A moment bootstrap for the Hubbard model on a chain with triangles and five sites per cell at n = 1

Spin-½ electrons move on an infinite one-dimensional lattice with sites A, B, C, D and E in each cell. Each cell's bonds, with the far end's cell offset in brackets, are of three types:
  α: A–B, B–C, A–B(1), C–B(1)
  β: A–C
  γ: A–D, C–E
Coordination numbers are 4 for A, B and C, and 1 for D and E.

  H = −Σ_bonds t T_ij + Σ_sites U d_i,

with T_ij = Σ_σ (c†_iσ c_jσ + h.c.), n_i = n_i↑ + n_i↓ and d_i = n_i↑ n_i↓. Here t = 1 and U = 4. There is n = 1 electron per site, and e is the ground-state energy per site. Which families of operators raise the lower bound on e most?

Bounds on e are rounded outwards (lower ones down, upper ones up). Gaps and percentages come from the rounded bounds.

For any operators O_a, the matrix ⟨O_a† O_b⟩ is positive semidefinite. The expectation values (moments) of a ground state averaged over the symmetries of H obey this. So the least energy of all symmetric moments that do, and that have the given density, is a lower bound, which a sum of squares certifies. Sites are named by position, so B1 is site B of cell 1. The equations of motion
  [c↑(A0), H] = 4 n↓(A0) c↑(A0) − [c↑(B0) + c↑(C0) + c↑(D0) + c↑(B1)],
  [c↑(B1), H] = −[c↑(A0) + c↑(C0) + c↑(A1) + c↑(C1)] + 4 n↓(B1) c↑(B1),
  [c↑(D0), H] = −c↑(A0) + 4 n↓(D0) c↑(D0)
suggest which O to try.

Positive density matrices on single bonds, kept throughout, give e ≥ −1.9733. At that optimum the amplitudes g = ⟨c†_i↑ c_j↑⟩ around site A have Σg² = 4 × 0.471² ≈ 0.887, above Pauli's limit ⟨n↑⟩(1 − ⟨n↑⟩) = 0.500 × 0.500 ≈ 0.250. Operators are taken from windows: those of radius 0 to 2, counted in bonds, around the sites A0 C0 hold 2, 6 and 10 sites. Taking as O every c_i and c†_i in the largest window gives −1.1494. That optimum has Σg² = 2 × 0.2215² + 0.1908² + 0.2855² ≈ 0.216. The site is empty, spin up, spin down or doubly occupied with probabilities 0.060, 0.454, 0.454 and 0.032, for which Cauchy–Schwarz allows 0.454(√0.060 + √0.032)² ≈ 0.082, so no state has these moments. Adding b_iσ = (2n_i,−σ − 1)c_iσ gives −0.8010. With windows of radius 0, 1 and 2 this bound is −1.9733, −0.8570 and −0.8010.

Upper bounds come from trial states. Uncorrelated sites, filled at random so as to minimize just the on-site terms, have energy 0. A Hartree–Fock state (local spins up to 0.43, a net spin of 0.10 per site) gives e ≤ −0.5395. Matrix-product states of bond dimension 16, 40 and 100 give e ≤ −0.6315, −0.6415 and −0.6425, the last with Sᶻ = 1/2 per cell. A gap is the distance from a lower bound to −0.6425, relative to the energy 0.6425 gained over the uncorrelated sites.

Each round now tries every remaining family and keeps the best. One-site operators fill the window of radius 2, and the others that of radius 1, which has 7 bonds. Here a pair i, j is a bond; a triple i, j, k is any three connected sites; l is two bonds from i; ñ_i = n_i − 1; S is the spin. Adjoints and all spin components are included. The 3-site ρ is the density matrix of the sites A0 B0 C0, A0 C0 D0, A0 B0 D0, A0 B0 B1, A0 A1 B1 and A0 B1 C1. A ground state also has ⟨[H, O]⟩ = 0, which is tried for number-conserving O of low degree whose equation needs no new moments. Trials above a size limit were skipped. Each entry is the rise of the rounded lower bound, in percent of the distance 0.1585 from −0.8010 to the upper bound, and 0 stands for anything under 0.05.
family | new moments at first | round 1 | round 2 | round 3 | round 4 | round 5 | round 6
{n_i, n_i², S_i, c†_i c_j} | 119 | 4.9 | 0.1 | 0.4 | 1.1 | 1.8 | 0.4
{c_i c_i, c_i c_j} | 43 | 0 | 0 | 0 | 0 | 1.5 | 0.6
ñ_i c_j | 86 | 14.6 | 2.0 | 1.1 | 1.5 | 4.0 | kept
S_i c_j | 95 | 40.3 | kept | kept | kept | kept | kept
c†_i c_j c_j | 87 | 6.2 | 2.3 | 1.3 | 2.1 | 2.2 | not tried
ñ_i ñ_j | 11 | 0 | 0 | 0 | 0 | 0 | 0
c†_i c_j c_k | 464 | 15.6 | 9.0 | 4.4 | 6.7 | kept | kept
ñ_i ñ_j c_k | 385 | 0 | 0 | 0.1 | 0 | not tried | not tried
c_i c_l | 21 | 0 | 0 | 0 | 0 | 0 | 0
S_i c_l | 100 | 13.9 | 15.6 | kept | kept | kept | kept
S_i S_l | 21 | 0 | 0 | 0 | 0 | 0 | 0
3-site ρ | 331 | 11.7 | 3.7 | 1.8 | 3.9 | 2.4 | 1.0
⟨[H, O]⟩ = 0 | 0 | 1.7 | 4.7 | 5.0 | kept | kept | kept
Once S_i c_j is in, the gain from ⟨[H, O]⟩ = 0 grows from 1.7% to 4.7%. Once c†_i c_j c_k is in, the gain from ñ_i c_j grows from 1.5% to 4.0%. Most of what ñ_i c_j offered in round 1 is also supplied by S_i c_j. Most of what 3-site ρ offered in round 1 is also supplied by S_i c_j.

In the ladder each row adds to those above it. The last columns are some uncertified means at one optimum. Sums and limits use their unrounded values.
added | moments | largest matrix | seconds for this solve alone | lower bound | gap | T_ij on α | T_ij on β | T_ij on γ | S_i·S_j on α | S_i·S_j on β | Σg² | its Cauchy–Schwarz limit
bonds only | 34 | 4 | <0.1 | −1.9733 | 207% | 1.883 | 1.883 | 1.883 | −0.501 | −0.501 | 0.887 | 0.222
c_i | 45 | 10 | <0.1 | −1.1494 | 79% | 0.886 | 0.763 | 1.142 | −0.681 | −0.573 | 0.216 | 0.082
b_i | 72 | 20 | <0.1 | −0.8010 | 25% | 0.744 | 0.659 | 1.080 | −0.372 | −0.384 | 0.169 | 0.182
S_i c_j | 167 | 34 | 0.1 | −0.7371 | 15% | 0.751 | 0.508 | 1.135 | −0.145 | −0.023 | 0.167 | 0.199
S_i c_l | 279 | 48 | 0.3 | −0.7123 | 11% | 0.743 | 0.523 | 1.096 | −0.133 | −0.015 | 0.161 | 0.200
⟨[H, O]⟩ = 0 | 279 | 48 | 0.2 | −0.7044 | 9.6% | 0.706 | 0.502 | 1.107 | −0.130 | −0.020 | 0.155 | 0.192
c†_i c_j c_k | 816 | 108 | 3 | −0.6938 | 8.0% | 0.691 | 0.506 | 1.097 | −0.137 | −0.025 | 0.151 | 0.192
ñ_i c_j | 880 | 122 | 4 | −0.6874 | 7.0% | 0.684 | 0.488 | 1.115 | −0.138 | −0.018 | 0.151 | 0.194
3-site ρ | 1063 | 122 | 3 | −0.6858 | 6.7% | 0.682 | 0.480 | 1.121 | −0.139 | −0.017 | 0.151 | 0.193
A spin with four neighbours has Σ_j S_i·S_j ≥ −1.5. In the row 'b_i', site A holds a spin with probability 0.760, which allows −1.140, yet the sum is −1.696. The later rows respect this to 0.01 at that site.

From the bound −0.6858 after round 6, leaving out c_i costs 0.0422; b_i costs 0.0318; S_i c_j costs 0.0249; ⟨[H, O]⟩ = 0 costs 0.0131; c†_i c_j c_k costs 0.0105; S_i c_l costs 0.0078; ñ_i c_j costs 0.0042; 3-site ρ costs 0.0016.

The gap 0.0433 of the best bound splits among the terms of H by the difference of their uncertified means:
term | coefficient per site | mean in the bound | in the best trial state | part of the gap
d_i on A and C | 1.6 | 0.1261 | 0.1294 | 0.005
d_i on B | 0.8 | 0.0918 | 0.0983 | 0.005
d_i on D and E | 1.6 | 0.0806 | 0.0893 | 0.014
T_ij on α bonds | −0.8 | 0.6818 | 0.6446 | 0.030
T_ij on β bonds | −0.2 | 0.4801 | 0.4301 | 0.010
T_ij on γ bonds | −0.4 | 1.1213 | 1.1738 | −0.021

Result: −0.6858 ≤ e ≤ −0.6425, a gap of 6.7%. The best mean-field energy found, −0.5395, is too high by 0.1030 to 0.1463.